Two bosons in a triple well, in one dimension

Two bosons (ħ = m = 1) move in the continuum on the whole line, in the potential v(x) = −5 exp(−(x + 2.5)²) − 5 exp(−x²) − 4.5 exp(−(x − 2.5)²). They have the softened dipolar repulsion w(r) = 0.5/(r² + 1)^(3/2). E is the lowest level, and E′ the second level.

Bounds, including those on v, orbital energies and Onsager's cost, are rounded outwards (lower ones down, upper ones up). Gaps come from the printed numbers.

Cutting the line at ±6 with Neumann conditions can only lower E, and v ≥ −0.001 outside. With one or two particles out there, their repulsion dropped and the rest bounded as below, the energy is at least −3.779 − 0.001 = −3.780 or −2 × 0.001 = −0.002. So a lower bound for |x| < 6 holds on the whole line, up to −3.780.

Inside the cuts, orbitals 1 to 4 have energies of at least −3.7782, −3.6175, −3.2415, −1.8563. Dropping w gives E ≥ −2 × 3.7782 = −7.5564.

Onsager: w is positive definite, so the two particles with countercharges 0.7, 0.8 and 0.1 at −2.5, 0 and 2.5 have energy ≥ 0, self-terms included. In place of their repulsion, v gains 0.7w(|x + 2.5|) + 0.8w(|x|) + 0.1w(|x − 2.5|), at a cost of ½(2 + 0.7² + 0.8² + 0.1²)w(0) + 0.64w(2.5) + 0.07w(5) ≤ 0.802. The new levels inside the cuts give E ≥ −2 × 3.462 − 0.802 = −7.726, worse than dropping w.

A preliminary trial state gives E ≤ −7.42. Bazley's inequality w ≥ P[P(w + c)⁻¹P]⁻¹P − c holds for any projection P and shift c > 0. If P keeps the orbital products with energy under the cutoff −7.42 + c, all others stay at or above −7.42, and a finite matrix gives the bound. For the orbitals (1,1) alone, ⟨w⟩ ≈ 0.206 would become 1/10.95 − 0.02 ≈ 0.071 at c = 0.02. The cutoff −7.4 keeps one state and gives −7.486. The final trial state's main configurations in the first eight orbitals have these uncertified weights.
orbitals | energy | in that matrix's lowest state | in the final trial state
(1,1) | −2 × 3.7782 = −7.5564 | 1.0000 | 0.8149
(2,2) | −2 × 3.6175 = −7.2350 | left out | 0.1158
(1,2) | −3.7782 − 3.6175 = −7.3957 | left out | 0.0658
(1,3) | −3.7782 − 3.2415 = −7.0197 | left out | 0.0027
(2,3) | −3.6175 − 3.2415 = −6.8590 | left out | 0.0004
(1,4) | −3.7782 − 1.8563 = −5.6345 | left out | 0.0002
all others | – | under 0.0005 | 0.0002

Rayleigh–Ritz with walls at ±6 gives upper bounds, and gaps are relative to w's effect, 0.136.
c | cutoff | Neumann states | lower | upper | gap | time
0.02 | −7.4 | 1 | −7.49 | −7.34 | 110% | 20 ms
0.3 | −7.12 | 3 | −7.4267 | −7.4181 | 6.3% | 20 ms
2 | −5.42 | 8 | −7.4213 | −7.4202 | 0.81% | 20 ms
5 | −2.42 | 30 | −7.42078 | −7.42064 | 0.10% | 30 ms
10 | 2.58 | 90 | −7.420737 | −7.420717 | 0.015% | 30 ms
Neumann cuts at ±3 give −8.012 inside but only −8.073 outside, and walls there give −7.159. Neumann cuts at ±4 give −7.436 inside and −4.310 outside, and walls there give −7.407. Altogether −7.420737 ≤ E ≤ −7.420717.

The same method encloses the other states.
state | bound without w (inside the cuts) | main orbitals and weight | lower | upper | minus E
second level | −7.3957 | (1,2), 70% | −7.1260763 | −7.1260735 | [0.2946407, 0.2946635]
third level | −7.2350 | (2,2), 53% | −6.9751786 | −6.9751744 | [0.4455384, 0.4455626]

Other repulsions give:
w | E | E′ − E
0.05/(r² + 1)^(3/2) | [−7.53657, −7.53655] | [0.17011, 0.17014]
0.125/(r² + 1)^(3/2) | [−7.50994, −7.50993] | [0.18651, 0.18653]
0.25/(r² + 1)^(3/2) | [−7.47318, −7.47317] | [0.21950, 0.21952]
0.75/(r² + 1)^(3/2) | [−7.38420, −7.38418] | [0.34621, 0.34624]